Quantum Max Cut on a bipartite graph with 8 vertices and 11 edges

On 8 qubits, hᵢⱼ = (1 − SWAPᵢⱼ)/2 projects on a singlet. Bound the top eigenvalue λ of Σ hᵢⱼ over the 11 edges 1–2, 1–4, 2–3, 2–5, 3–4, 4–5, 4–7, 5–6, 5–8, 6–7, 7–8.

Bounds are rounded outwards (lower ones down, upper ones up). Percentages come from the printed bounds, and the share of λ that the matching achieves is rounded down.

Any state's score bounds λ from below. A maximum cut, {1,3,5,7} | {2,4,6,8}, takes every edge, and scores 11/2 as a product state. Singlets on the matching 1–4, 2–3, 5–8, 6–7 leave 1/4 on the other edges, and score 4 + 7/4 = 5.75.

From above, a star of d edges has Σh ≤ (d+1)/2, so the positive parts of 2⟨h⟩ − 1 form a fractional matching. Its dual, yᵢ + yⱼ ≥ 1 with y = 1 on {1,3,5,7} (0 elsewhere), gives λ ≤ (11 + 4)/2 = 7.5.

Squares of Hermitian operators are nonnegative, and expand by h² = h and {hᵢⱼ, hᵢₖ} = (hᵢⱼ + hᵢₖ − hⱼₖ)/2. Images are under the 8 symmetries generated by (6 8), (1 3) and (1 6)(2 7)(3 8)(4 5).
  (5 − 3(h₁₂ + h₂₃) − h₂₅)² = 25 − 15(h₁₂ + h₂₃) − 6h₂₅ − 4.5h₁₃ − 1.5(h₁₅ + h₃₅), weight 8, 2 images
  (7 − 4(h₁₂ + h₂₃) − 2h₂₅)² = 49 − 28(h₁₂ + h₂₃) − 16h₂₅ − 8h₁₃ − 4(h₁₅ + h₃₅), weight 7, 2 images
  (4 − 2(h₁₄ + h₃₄) − (h₄₅ + h₄₇))² = 16 − 8(h₁₄ + h₃₄) − 4.5(h₄₅ + h₄₇) − 2h₁₃ − (h₁₅ + h₁₇ + h₃₅ + h₃₇) − 0.5h₅₇, weight 13, 2 images
  (9 − 5(h₁₄ + h₃₄) − 2(h₄₅ + h₄₇))² = 81 − 42.5(h₁₄ + h₃₄) − 20(h₄₅ + h₄₇) − 12.5h₁₃ − 5(h₁₅ + h₁₇ + h₃₅ + h₃₇) − 2h₅₇, weight 5, 2 images
The weighted sum is ≥ 0, with constant 2×8×25 + 2×7×49 + 2×13×16 + 2×5×81 = 2312. Dropping non-edges, each coefficient of −h should reach 317:
  1–2, 2–3, 6–7, 7–8: 8×15 + 7×28 = 316, short by 1 each
  1–4, 3–4, 5–6, 5–8: 13×8 + 5×42.5 = 316.5, short by 0.5 each
  2–5, 4–7: 8×6 + 7×16 + 13×4.5 + 5×20 = 318.5
  4–5: 2×13×4.5 + 2×5×20 = 317
Since h ≤ 1, λ ≤ (2312 + 6)/317 < 7.3124.

Diagonalization certifies 7.17969 ≤ λ ≤ 7.17970. Measured from the lower end, the stars are 4.5% off and these squares 1.8%. At level k of a hierarchy, a semidefinite program finds the best sum of squares of degree-k polynomials in Paulis or swaps:
  Pauli level 1 (10 moments): λ ≤ 11.0001, 53% off
  swap level 1 (59 moments): λ ≤ 7.1869, 0.10% off
  Pauli level 2 (59 moments): λ ≤ 7.1816, 0.027% off
  swap level 1 plus products of two edges (101 moments, 0.1 s): λ ≤ 7.17970, <0.001% off

Uncertified ⟨h⟩ at swap level 1 (in brackets, the top eigenstate), for one edge of each symmetry class: 0.72 (0.72) on 1–2, 0.69 (0.69) on 1–4, 0.52 (0.51) on 2–5, 0.51 (0.53) on 4–5.

Total spin 4 scores 0. For each lower total spin S, the top eigenvalue, and its bound from swap level 1 with ⟨hS²⟩ = S(S+1)⟨h⟩ imposed:
  S = 3, irrep [7,1], dimension 8 − 1 = 7: x/2 ≈ 3.125, where x³ − 10x² + 26x − 16 = 0; bound 3.125
  S = 2, irrep [6,2], dimension 28 − 8 = 20: 5.258; bound 5.308
  S = 1, irrep [5,3], dimension 56 − 28 = 28: 6.618; bound 6.675
  S = 0, irrep [4,4], dimension 70 − 56 = 14: 7.180; bound 7.185
Only S = 0 has a bound reaching λ.

By the printed squares alone, the matching achieves 5.75/7.3124 ≥ 78.6% of λ.